A ground-state bootstrap for a spin-½ chain of period two with YYX, YY and ZX terms

Each cell n ∈ ℤ has two spins ½, with Pauli matrices (Xₙ, Yₙ, Zₙ) and (X′ₙ, Y′ₙ, Z′ₙ), and

H = Σₙ [−YₙY′ₙXₙ₊₁ + YₙY′ₙ − ZₙX′ₙ].

Without a trial state, bound ⟨YₙY′ₙXₙ₊₁⟩ and the energy per cell, e, in every translation-invariant ground state.

Bounds are rounded outwards (lower ones down, upper ones up). Widths and percentages come from the printed bounds.

A ground state is stationary and no local operator A can lower its energy, so ⟨[H, A]⟩ = 0 and ⟨A†[H, A]⟩ ≥ 0. For example,

[H, Xₙ] = 2i(−YₙX′ₙ − ZₙY′ₙ + ZₙY′ₙXₙ₊₁),
[H, Zₙ] = 2i(XₙY′ₙ + Yₙ₋₁Y′ₙ₋₁Yₙ − XₙY′ₙXₙ₊₁),
[H, X′ₙ] = 2i(−YₙZ′ₙ + YₙZ′ₙXₙ₊₁),
[H, Z′ₙ] = 2i(YₙX′ₙ + ZₙY′ₙ − YₙX′ₙXₙ₊₁).

A semidefinite program over locally translation-invariant density matrices on five spins (ordered 1, 1′, 2, …) gives only ⟨YₙY′ₙXₙ₊₁⟩ ≥ −0.708. Each line adds one equation, or the real part of one inequality, rescaled and with its strings translated to the origin. It was picked for its gain and brevity, from up to 12 violated ones tried at that step. Its value at the previous optimum and the program's new bound follow.
- A = Z₁ − iX₁Y′₁: ⟨2X₁ − 2Y₁Y′₁ + 3Y₁Y′₁X₂⟩ ≥ 2 (was −2.12), and now ⟨YₙY′ₙXₙ₊₁⟩ ≥ −0.001.
- A = 2Y₁ − iZ₁ − 2iX₁X′₁: ⟨2X₁ + 2Z′₁ − 3Y₁Y′₁ − 8Z₁X′₁ − 2Z′₁X₂ − 6Y₁Y′₁X₂ + 2Y₁Y′₁Z₂X′₂⟩ ≤ −8 (was 2.71), and now ⟨YₙY′ₙXₙ₊₁⟩ ≥ 0.130.
- A = Y₁X′₁: ⟨X₁ − Z′₁ + Z′₁X₂ − Y₁Y′₁Z₂X′₂⟩ = 0 (was 0.91), and now ⟨YₙY′ₙXₙ₊₁⟩ ≥ 0.301.
- A = X′₁ − iX₁Y′₁: ⟨Y₁Y′₁ + Z₁X′₁ − Y₁Y′₁X₂ − Z₁X′₁X₂⟩ ≤ 0 (was 0.05), and now ⟨YₙY′ₙXₙ₊₁⟩ ≥ 0.318.

Starting afresh from ⟨YₙY′ₙXₙ₊₁⟩ ≤ 0.708:
- A = Y₁ − iX₁X′₁: ⟨2Z₁X′₁ + Y₁Y′₁X₂⟩ ≥ 2 (was 0.71), and now ⟨YₙY′ₙXₙ₊₁⟩ ≤ 0.619.
- A = X₁Z′₁Z₂Y′₂: ⟨X₁Z′₁X₂ − X₁Z′₁Z′₂ + Z₁X′₁Y₂Y′₂ − X₁Z′₁X₂X₃⟩ = 0 (was 0.55), and now ⟨YₙY′ₙXₙ₊₁⟩ ≤ 0.571.
- A = Z₁ + X′₁ − 2iX₁Y′₁: ⟨4X₁ − 2X₁Z′₁ − 6Y₁Y′₁ − 4Z₁X′₁ + 2X₁Z′₁X₂ + 7Y₁Y′₁X₂ + 4Z₁X′₁X₂⟩ ≥ 4 (was 2.36), and now ⟨YₙY′ₙXₙ₊₁⟩ ≤ 0.555.
- A = Z₁Y′₁X₂: ⟨X₁ + Z′₁X₂ − X₁X₂ + Z₁Y′₁Y₂X′₂ + Z₁Y′₁Z₂Y′₂ − Y₁Y′₁Y₂Y′₂X₃ − Z₁Y′₁Z₂Y′₂X₃⟩ = 0 (was 0.36), and now ⟨YₙY′ₙXₙ₊₁⟩ ≤ 0.552.

Starting afresh from e ≤ 2.217:
- A = X₁ − Z′₁ + iZ₁Y′₁: ⟨2X₁ + 4X₁Z′₁ − 5Y₁Y′₁ + 5Z₁X′₁ − 2X₁Z′₁X₂ + 4Y₁Y′₁X₂ − 2Z₁X′₁X₂⟩ ≥ 4 (was −16.99), and now e ≤ 0.001.
- A = Y′₁ + iX₁X′₁ + 2iZ₁Z′₁: ⟨2X₁Z′₁ − Y₁Y′₁ − 3Z₁X′₁ − 2Y₁Y′₁X₂⟩ ≤ −2 (was 2.08), and still e ≤ 0.001.
- A = Z₁ + X′₁ − 2iX₁Y′₁: ⟨4X₁ − 2X₁Z′₁ − 6Y₁Y′₁ − 4Z₁X′₁ + 2X₁Z′₁X₂ + 7Y₁Y′₁X₂ + 4Z₁X′₁X₂⟩ ≥ 4 (was −12.00), and now e ≤ −0.597.

The state may be averaged over complex conjugation and over the Pauli strings that commute with H, which settles many equations. With the remaining ones that fit the window (for single strings A within it), and the inequalities of all A on k adjacent spins, the bounds are as follows. Widths are those of e, relative to the estimate |e| ≈ 2.21577 from the trial state below.

spins | k | equations | ⟨YₙY′ₙXₙ₊₁⟩ | e | width / |e| | time
3 | 1 | 0 | −0.112 to 1 | −2.237 to 0.001 | 101% | 0.08 s
4 | 1 | 2 | −0.107 to 1 | −2.237 to 0.001 | 101% | 0.1 s
5 | 3 | 10 | 0.370 to 0.392 | −2.217 to −2.201 | 0.72% | 0.5 s
6 | 3 | 41 | 0.3742 to 0.3835 | −2.216 to −2.202 | 0.63% | 2 s
7 | 4 | 104 | 0.3794 to 0.3827 (unconverged) | −2.2170 to −2.2148 (unconverged) | 0.099% | 18 s

A matrix-product state of bond dimension 16 has ⟨YₙY′ₙXₙ₊₁⟩ = 0.3804 and proves e ≤ −2.21577. On seven spins:

conditions | ⟨YₙY′ₙXₙ₊₁⟩
equations only | −0.708 to 0.708
equations, k = 1 | −0.081 to 0.708
equations, k = 2 | 0.371 to 0.384
equations, k = 3 | 0.3762 to 0.3822
equations, k = 4 | 0.3794 to 0.3827 (unconverged)
e ≤ −2.21577 only | 0.3759 to 0.3853
equations, k = 4, e ≤ −2.21577 | 0.3794 to 0.3823 (unconverged)

Without a trial state, the best bounds are 0.3794 ≤ ⟨YₙY′ₙXₙ₊₁⟩ ≤ 0.3822 and −2.216 ≤ e ≤ −2.2148. They come from the first table's row for seven spins, except for the upper bound on ⟨YₙY′ₙXₙ₊₁⟩, from the second table's row “equations, k = 3”, and the lower bound on e, from the first table's row for six spins. The programs' certificates are not printed.